Cluster expansion of a lattice gas on the stretched triangular lattice: how to share the energy among clusters

The infinite stretched triangular lattice consists of the integer points (x, y) with x + y even, with metric R² = x² + 5y². Each site has an occupation n = 0 or 1, and H = Σ V nᵢnⱼ + Σ W nᵢnⱼnₖ − Σ μ nᵢ, counting each pair once, with couplings labelled by symmetry class. W₁ acts on every image of the triangle (0,0), (2,0), (1,1) (2 per site). W₂ acts on every image of the triangle (−2,0), (0,0), (1,1) (4 per site).

class | R² | example | pairs per site
1 | 4 | (0,0) to (2,0) | 1
2 | 6 | (0,0) to (1,1) | 2

Bound the ground-state energy per site, E₀, for (V₁, V₂, W₁, W₂, μ) = (5, 5, 2, 2, 11), (6, 5, −1, −1, 17) and (6, 1, 1, 1, 9).

With spatial averages θ = ⟨n⟩, P = ⟨nᵢnⱼ⟩ and T = ⟨nᵢnⱼnₖ⟩, the energy per site is E = V₁P₁ + 2V₂P₂ + 2W₁T₁ + 4W₂T₂ − μθ. If a cluster's energy ε averages to E over its symmetry images, then E₀ ≥ min ε. Equal shares divide each coefficient by the number of such terms in the cluster. Optimized shares, from a linear program, move weight between terms that are congruent under the lattice's symmetries. Consistent marginals also allow differences of congruent products that are not in H, which average to zero too. Every bound is checked exactly on all states. The clusters need not be nested, and a site's letter also stands for its value.

sites | cluster | terms in θ, P₁, P₂, T₁, T₂ | states up to symmetry
4 | a (0,0), b (2,0), c (−1,1), d (1,1) | 4, 2, 3, 2, 2 | 10
5 | a (−2,0), b (0,0), c (2,0), d (−1,1), e (1,1) | 5, 3, 4, 3, 4 | 20
7 | a (0,0), b (2,0), c (−1,1), d (1,1), e (3,1), f (0,2), g (2,2) | 7, 4, 8, 6, 8 | 48
10 | a (−2,0), b (0,0), c (2,0), d (−3,1), e (−1,1), f (1,1), g (3,1), k (−2,2), l (0,2), m (2,2) | 10, 7, 12, 10, 16 | 312
12 | a (0,−2), b (2,−2), c (−1,−1), d (1,−1), e (3,−1), f (0,0), g (2,0), k (−1,1), l (1,1), m (3,1), o (0,2), p (2,2) | 12, 7, 16, 12, 16 | 1104

The 4-site cluster can be checked by hand. The table below lists its states up to symmetry, with their sums of the terms in θ, P₁, P₂, T₁, T₂, and their energies.
For (5, 5, 2, 2, 11), equal shares for (θ, P₁, P₂, T₁, T₂) are (−11/4, 5/2, 10/3, 2, 4), which gives ε₁ ≥ −11/2. Adding −(11/12)(a + d) + (11/12)(b + c) − (1/6)(ac + bd) + (1/3)ad, which averages to 0, gives ε₁′ ≥ −11/3.
For (6, 5, −1, −1, 17), equal shares are (−17/4, 3, 10/3, −1, −2), which gives ε₂ ≥ −17/2. Adding −(13/12)(a + d) + (13/12)(b + c), which averages to 0, gives ε₂′ ≥ −22/3.
For (6, 1, 1, 1, 9), equal shares are (−9/4, 3, 2/3, 1, 2), which gives ε₃ ≥ −9/2. Adding −(1/4)(a + d) + (1/4)(b + c) − (1/6)(ac + bd) + (1/3)ad, which averages to 0, gives ε₃′ ≥ −4.

abcd | sums of its terms | 12ε₁ | 6ε₁′ | 12ε₂ | 6ε₂′ | 12ε₃ | 2ε₃′
0000 | 0, 0, 0, 0, 0 | 0 | 0 | 0 | 0 | 0 | 0
0001 | 1, 0, 0, 0, 0 | −33 | −22 | −51 | −32 | −27 | −5
0010 | 1, 0, 0, 0, 0 | −33 | −11 | −51 | −19 | −27 | −4
0011 | 2, 1, 0, 0, 0 | −36 | −18 | −66 | −33 | −18 | −3
0101 | 2, 0, 1, 0, 0 | −26 | −14 | −62 | −31 | −46 | −8
0110 | 2, 0, 0, 0, 0 | −66 | −22 | −102 | −38 | −54 | −8
0111 | 3, 1, 1, 0, 1 | 19 | 14 | −101 | −44 | −13 | −2
1001 | 2, 0, 1, 0, 0 | −26 | −22 | −62 | −44 | −46 | −8
1011 | 3, 1, 2, 1, 0 | 35 | 13 | −49 | −31 | −17 | −3
1111 | 4, 2, 3, 2, 2 | 192 | 96 | −84 | −42 | 60 | 10

For (5, 5, 2, 2, 11), take particles only where x ≡ 0 mod 3 (3-site cell). Its moments (θ, P₁, P₂, T₁, T₂) are (1/3, 0, 0, 0, 0), so E₀ ≤ −11/3. The table gives a lowest state of each cluster under equal shares, and its lower bounds. Gaps, in brackets, are relative to the ordering energy (a uniformly random configuration’s energy minus this one’s), −1/4 + 11/3 = 41/12. Consistent marginals gain nothing over optimized shares on these clusters.

sites | lowest state | equal | optimized
4 | 0110 | −11/2 (54%) | −11/3
5 | 00110 | −22/5 (21%) | −11/3
7 | 0110001 | −33/7 (31%) | −11/3
10 | 0101001010 | −22/5 (21%) | −11/3
12 | 011000110001 | −55/12 (27%) | −11/3

So E₀ = −11/3. On 4 sites equal shares pick 0110, which, averaged over the cluster's symmetries, gives ⟨b⟩ = 1 but ⟨a⟩ = 0, although these are congruent.

For (6, 5, −1, −1, 17), take vacancies only where x ≡ 0 mod 3 (3-site cell). Its moments are (2/3, 1/3, 1/3, 0, 1/3), so E₀ ≤ −22/3. Gaps, in brackets, are relative to the ordering energy, −21/4 + 22/3 = 25/12. Consistent marginals gain nothing over optimized shares on these clusters.

sites | lowest state | equal | optimized
4 | 0110 | −17/2 (56%) | −22/3
5 | 10111 | −43/5 (61%) | −22/3
7 | 1110111 | −60/7 (59%) | −22/3
10 | 1111001111 | −823/105 (24%) | −22/3
12 | 111011110111 | −361/42 (61%) | −22/3

So E₀ = −22/3.

For (6, 1, 1, 1, 9), take particles only where x − y ≡ 0 mod 4 (2-site cell). Its moments are (1/2, 0, 1/4, 0, 0), so E₀ ≤ −4. Gaps, in brackets, are relative to the ordering energy, −7/4 + 4 = 9/4. Consistent marginals gain nothing over optimized shares on these clusters.

sites | lowest state | equal | optimized
4 | 0110 | −9/2 (22%) | −4
5 | 10101 | −49/10 (40%) | −4
7 | 0110101 | −65/14 (29%) | −4
10 | 1010101101 | −71/15 (33%) | −4
12 | 011010110101 | −19/4 (33%) | −4

So E₀ = −4.

The linear programs for the two largest clusters took 0.1 s on 10 sites and 0.6 s on 12 sites.